Free energy of the three-state Potts ferromagnet on the square lattice with two types of bond

The infinite square lattice has sites A and B in each cell (x,y). With a bare letter meaning cell 0, the bonds of type 1 are the translates of A–A(0,1), A–B and B–B(0,1); those of type 2 are the translates of A–B(−1,0). Each site has one of the colours a, b, c, and δᵢⱼ is 1 for equal colours and 0 otherwise. The Boltzmann weight has a factor (5/4)^δᵢⱼ for each bond of type 1 and 10^δᵢⱼ for each bond of type 2. Z sums these weights on a box of N sites with free boundaries. Bound p = lim (ln Z)/N, which is −βf per site.

Bounds are rounded outwards (lower ones down, upper ones up). Gaps and percentages come from the printed numbers, unless stated otherwise.

Give the states a, b, c independent probabilities (1/10, 4/5, 1/10) on every site. By Gibbs–Bogoliubov, p is at least any state's entropy plus its mean log weight, here 0.6390 + (99/100) ln(5/4) + (33/100) ln 10, so p ≥ 1.6197.

Order the sites by y, then x, then letter, and write the weight as a product of one factor W per site, which depends on that site and on a few earlier ones, its shield. Summing over the last site turns its W into a number R(shield), and so on backwards, so each site multiplies Z by between min R and max R. Moving a positive factor from some sites in one W to their translates in another leaves p unchanged, and can make R more even. Each site is numbered 0, and its shield 1, 2, … is the first k of its list.
A: B(−1,0), A(0,−1), B(0,−1), A(1,−1), B(1,−1), A(−1,0), A(2,−1), B(−2,0), B(2,−1)
B: A, B(0,−1), A(1,−1), B(1,−1), A(2,−1), B(−1,0), B(2,−1), A(3,−1), A(−1,0)
Shield states are listed up to permuting the colours.

With nothing moved, only the sites that interact with site 0 matter.
A: W = (5/4)^δ₀₂ · 10^δ₀₁, so R(aa) = 25/2 + 2 = 29/2, R(ab) = 10 + 5/4 + 1 = 49/4.
B: W = (5/4)^(δ₀₁ + δ₀₂), so R(aa) = 25/16 + 2 = 57/16, R(ab) = 2×5/4 + 1 = 7/2.
Hence 49/4 × 7/2 ≤ e^(2p) ≤ 29/2 × 57/16, and 1.879 ≤ p ≤ 1.973.

At k = 3, move factors from 1,2 of A to 0,3 of B; 1,2 of B to 0,3 of A and 2,3 of B to 1,0 of A.
A: W = (5/4)^δ₀₂ · 10^δ₀₁ · (27/32)^δ₁₂ · (55/54)^δ₀₃ · (73/72)^δ₀₁, so R(aaa) = 10.891 + 2×0.844 ≈ 12.58, R(aab) = 10.693 + 0.859 + 0.844 ≈ 12.40, R(aba) = 10.33 + 1.25 + 1 = 12.58, R(abb) = 10.14 + 1.27 + 1 = 12.41, R(abc) = 10.14 + 1.25 + 1.02 = 12.41.
B: W = (5/4)^(δ₀₁ + δ₀₂) · (32/27)^δ₀₃ · (54/55)^δ₁₂ · (72/73)^δ₂₃, so R(aaa) = 1.7933 + 2×0.9684 ≈ 3.730, R(aab) = 1.534 + 1.164 + 0.982 = 3.680, R(aba) = 1.481 + 1.250 + 1 = 3.731, R(abb) = 1.233 + 1.461 + 0.986 = 3.680, R(abc) = 2×1.250 + 1.185 = 3.685.
Hence, rounding outwards, 12.39 × 3.679 ≤ e^(2p) ≤ 12.58 × 3.732, and 1.909 ≤ p ≤ 1.925.

At k = 4, move factors from 1,2 of A to 0,3 of B; 1,3 of A to 0,4 of B; 1,2 of B to 0,3 of A; 1,3 of B to 0,4 of A and 2,3 of B to 1,0 of A.
A: W = (5/4)^δ₀₂ · 10^δ₀₁ · (27/32)^δ₁₂ · (67/68)^δ₁₃ · (54/53)^δ₀₃ · (76/75)^δ₀₄ · (69/68)^δ₀₁, so R(aaaa) = 12.549, R(aaab) = 12.417, R(aaba) = 12.548, R(aabb) = 12.417, R(aabc) = 12.417, R(abaa) = 12.539, R(abab) = 12.420, R(abac) = 10.1865 + 1.2316 + 0.9984 ≈ 12.417, R(abba) = 10.282 + 1.274 + 1 = 12.556, R(abbb) = 12.438, R(abbc) = 12.434, R(abca) = 12.551, R(abcb) = 12.433, R(abcc) = 12.430.
B: W = (5/4)^(δ₀₁ + δ₀₂) · (32/27)^δ₀₃ · (68/67)^δ₀₄ · (53/54)^δ₁₂ · (75/76)^δ₁₃ · (68/69)^δ₂₃, so R(aaaa) = 3.7031, R(aaab) = 1.76765 + 0.96878 + 0.95453 ≈ 3.6910, R(aaba) = 3.7012, R(aabb) = 3.6956, R(aabc) = 3.6929, R(abaa) = 1.4838 + 1.2336 + 0.9868 = 3.7042, R(abab) = 3.7008, R(abac) = 3.6971, R(abba) = 3.6958, R(abbb) = 3.6992, R(abbc) = 3.6921, R(abca) = R(abcb) = 3.7038, R(abcc) = 3.7029.
Hence, rounding outwards, 12.416 × 3.6909 ≤ e^(2p) ≤ 12.556 × 3.7043, and 1.9124 ≤ p ≤ 1.9199.

At k = 5, move factors from 1,2 of A to 0,3 of B; 1,3 of A to 0,4 of B; 1,4 of A to 0,5 of B; 1,2 of B to 0,3 of A; 1,3 of B to 0,4 of A and 2,3 of B to 1,0 of A.
A: W = (5/4)^δ₀₂ · 10^δ₀₁ · (27/32)^δ₁₂ · (71/72)^(−δ₀₁ + δ₁₃) · (96/97)^δ₁₄ · (55/54)^δ₀₃ · (74/73)^δ₀₄. The 41 sums run from R(aabca) = 10.6954 + 0.8594 + 0.8553 ≈ 12.410 to R(abbba) = 10.1408 + 1.2906 + 1 ≈ 12.431.
B: W = (5/4)^(δ₀₁ + δ₀₂) · (32/27)^δ₀₃ · (72/71)^(δ₀₄ − δ₂₃) · (97/96)^δ₀₅ · (54/55)^δ₁₂ · (73/74)^δ₁₃. The 41 sums run from R(aaabc) = 1.7687 + 0.9686 + 0.9650 = 3.7023 to R(aaaaa) = 1.8123 + 2×0.9551 = 3.7225.
Hence, rounding outwards, 12.410 × 3.7022 ≤ e^(2p) ≤ 12.432 × 3.7225, and 1.9137 ≤ p ≤ 1.9174.

Next, arbitrary moved factors are optimized for each side separately, the lower one by a local search. The upper bound is then the Markov entropy decomposition, which replaces the entropy per site by that of a site given its shield. Gaps are relative to Δ = p − 1.5939, the gain over uniformly random states, which is 0.321 at the midpoint of the best bounds.
k | shield states | p ≥ | p ≤ | gap/Δ | time
2 | 4 | 1.879 | 1.973 | 29% | 0.1 s
3 | 10 | 1.910 | 1.925 | 4.7% | 0.2 s
4 | 28 | 1.9138 | 1.9168 | 0.93% | 0.2 s
5 | 82 | 1.9147 | 1.9160 | 0.40% | 0.3 s
6 | 244 | 1.91492 | 1.91580 | 0.27% | 0.5 s
7 | 730 | 1.91510 | 1.91541 | 0.097% | 1 s
8 | 2,188 | 1.91518 | 1.91533 | 0.047% | 4 s
9 | 6,562 | 1.915213 | 1.915285 | 0.022% | 18 s

Adding B(0,−1) for A and A(1,−1) for B at k = 3 divides the gap by 6.3, while adding A(−1,0) for A and B(−1,0) for B at k = 6 removes 32% of it. The Bethe approximation, 1.9118, lies 1.1% of Δ below the best lower bound. At k = 6, the upper bound is 1.973 with nothing moved, no better with one-site factors, 1.91600 with pairs and 1.91580 with triples, as with all factors. Leaving one site that doesn't interact with site 0 out of a k = 6 shield raises the unrounded upper bound by these shares of Δ: for A, B(0,−1) 0.50%, A(1,−1) 0.31%, B(1,−1) 0.025%, A(−1,0) 0.026%; for B, A(1,−1) 16%, B(1,−1) 0.38%, A(2,−1) 0.21%, B(−1,0) 0.0076%.

The local distribution that attains the k = 9 upper bound has, uncertified, ⟨δᵢⱼ⟩ = 0.407 on type 1 and ⟨δᵢⱼ⟩ = 0.837 on type 2, against 0.660 and 0.660 in the product state. With the weight 10^(δᵢⱼ) changed to w^(δᵢⱼ), w = 200/21 gives p ≤ 1.894946 and w = 21/2 gives p ≤ 1.935788. As p is convex in ln w, with slope (1/2)⟨δᵢⱼ⟩ on type 2, chords to p ≥ 1.915213 prove 0.830 ≤ ⟨δᵢⱼ⟩ ≤ 0.844, averaged over bonds of type 2.